Density-matrix conditions for a pentagonal antiprism in the attractive Hubbard model

The 10 sites have one orbital each, and the 20 bonds are 1–2–…–10, 1–3, 1–9, 1–10, 2–4, 2–10, 3–5, 4–6, 5–7, 6–8, 7–9 and 8–10. The Hamiltonian is H = −t Σ hᵢⱼ + U Σ nᵢ↑nᵢ↓, where hᵢⱼ = Σσ (c†ᵢσ cⱼσ + h.c.) hops along a bond. Here t = 1 and U = −2, so energies are in units of t.

We bound E₀, the lowest energy of this finite lattice model with six electrons and any spin, by minimizing ⟨H⟩ under conditions that every two-electron density matrix obeys. The dual solutions are verified in interval arithmetic.

Bounds are rounded outwards (lower ones down, upper ones up, after a tiny safety margin that can shift even round values). Gaps, gains and their percentages come from the printed numbers, and those marked ≤ are rounded up.

The one-electron levels are −4, −2.236 (twice), 0, 1 (four times) and 2.236 (twice), so six free electrons close a shell below a gap of 2.236. The best determinant found gives E₀ ≤ −18.7442 and a Lanczos vector of spin 0 over 14,400 determinants gives E₀ ≤ −19.0492, a correlation energy of 0.3050.

Averaged over spin rotations and the 20 permutations of the sites that preserve H, the one- and two-electron density matrices have 177 distinct entries, which fix ⟨H⟩ and are tied by ⟨Σnᵢ⟩ = 6 and ⟨c†c(Σnᵢ − 6)⟩ = 0. Condition D asks for ⟨A†A⟩ ≥ 0 for every combination A of products cc, which gives blocks of 55 singlet and 45 triplet pairs. Alone, it lets all 15 electron pairs take the ground state of two electrons with the one-body terms divided by 5. That energy is at least −2.4094 for a singlet and −1.2473 for a triplet, so E₀ ≥ 15×(−2.4094) = −36.1410. This puts 2.81 electrons in one orbital.

Q does the same for c†c†, and G for c†c less a constant, with 100 charge and 100 spin operators. T1 and T2 ask for ⟨A†A + AA†⟩ ≥ 0 with A made of ccc or of c†cc, in which three-electron terms cancel; T2 has 1000 spin-½ and 450 spin-3/2 operators. Symmetry splits the blocks further.

conditions | largest block | seconds | E₀ ≥ | gap/correlation energy
DQ | 18 | 0.2 | −33.863 | 4857%
DG | 26 | 0.4 | −19.0939 | 15%
DQG | 26 | 0.5 | −19.0908 | 14%
DQG + T1 | 83 | 2.7 | −19.0854 | 12%
DQG + T2 terms within a bond | 33 | 0.6 | −19.0908 | 14%
DQG + T2 terms on any two sites | 72 | 1 | −19.0882 | 13%
DQG + T1 + T2 | 252 | 36 | −19.0542 | 1.6%

The optima found violate the missing conditions by these lowest eigenvalues, for A with a unit vector of coefficients over distinct products of spin orbitals.

optimum | Q (singlet, triplet) | G (charge, spin) | T1 (spin ½, 3/2) | T2 (spin ½, 3/2)
D | −0.85, −0.81 | −2.9, −5.6 | −1.2, −1.2 | −5.6, −5.6
DQ | imposed | −2.0, −2.0 | −0.50, −0.50 | −2.0, −2.0
DG | −0.013, ≥ 0 | imposed | −0.013, ≥ 0 | −0.017, −0.0041
DQG | imposed | imposed | −0.0020, ≥ 0 | −0.0048, −0.0043
DQG + T1 | imposed | imposed | imposed | −0.0043, −0.0039

A most violated T2 operator at the DQG optimum has 0.1%, 42.3% and 57.6% of its weight on one, two and three sites. Of the 0.0366 that T1 and T2 gain together, T1 alone brings 15% and T2 within bonds 0%. Taking one block out of DQG lowers its unrounded bound by 13.952 for G's spin block, 0.027 for G's charge block, 0.014 for D's triplets, 0.013 for D's singlets and 0.003 for Q's singlets, and by under 0.001 for Q's triplets. Some of the uncertified optimal moments compare with the symmetry-averaged trial state's as follows.

moment | DQ | DQG | all five | trial state
⟨n₁↑n₁↓⟩ | 1.424 | 0.126 | 0.122 | 0.121
⟨h₁₂⟩ | 0.270 | 1.019 | 1.022 | 1.024
⟨h₁₃⟩ | 0.269 | 0.637 | 0.639 | 0.639
⟨S₁·S₂⟩ | −0.025 | −0.080 | −0.081 | −0.082
⟨S₁·S₃⟩ | −0.029 | −0.035 | −0.036 | −0.036
natural occupation 2 | 1.000 | 1.957 | 1.964 | 1.966
natural occupation 3 | 1.000 | 1.957 | 1.964 | 1.966
natural occupation 4 | 0.647 | 0.025 | 0.022 | 0.021
natural occupation 5 | 0.440 | 0.017 | 0.015 | 0.014

As the electron number N varies, the first three rungs give these lower bounds.

N | best determinant | trial spin | E₀ ≤ | DQ | DG | DQG | last gap/correlation energy
2 | −8.19999 | 0 | −8.26284 | −8.26285 | −8.26285 | −8.26285 | ≤0.02%
3 | −10.640 | 1/2 | −10.731 | −11.727 | −10.791 | −10.788 | 63%
4 | −13.386 | 0 | −13.700 | −17.044 | −13.720 | −13.720 | 6.4%
5 | −15.916 | 1/2 | −16.135 | −24.453 | −16.424 | −16.278 | 65%
6 | −18.7442 | 0 | −19.0492 | −33.863 | −19.0939 | −19.0908 | 14%
7 | −19.344 | 1/2 | −19.670 | −45.202 | −19.968 | −19.945 | 84%
8 | −20.144 | 0 | −20.649 | −58.427 | −20.886 | −20.857 | 41%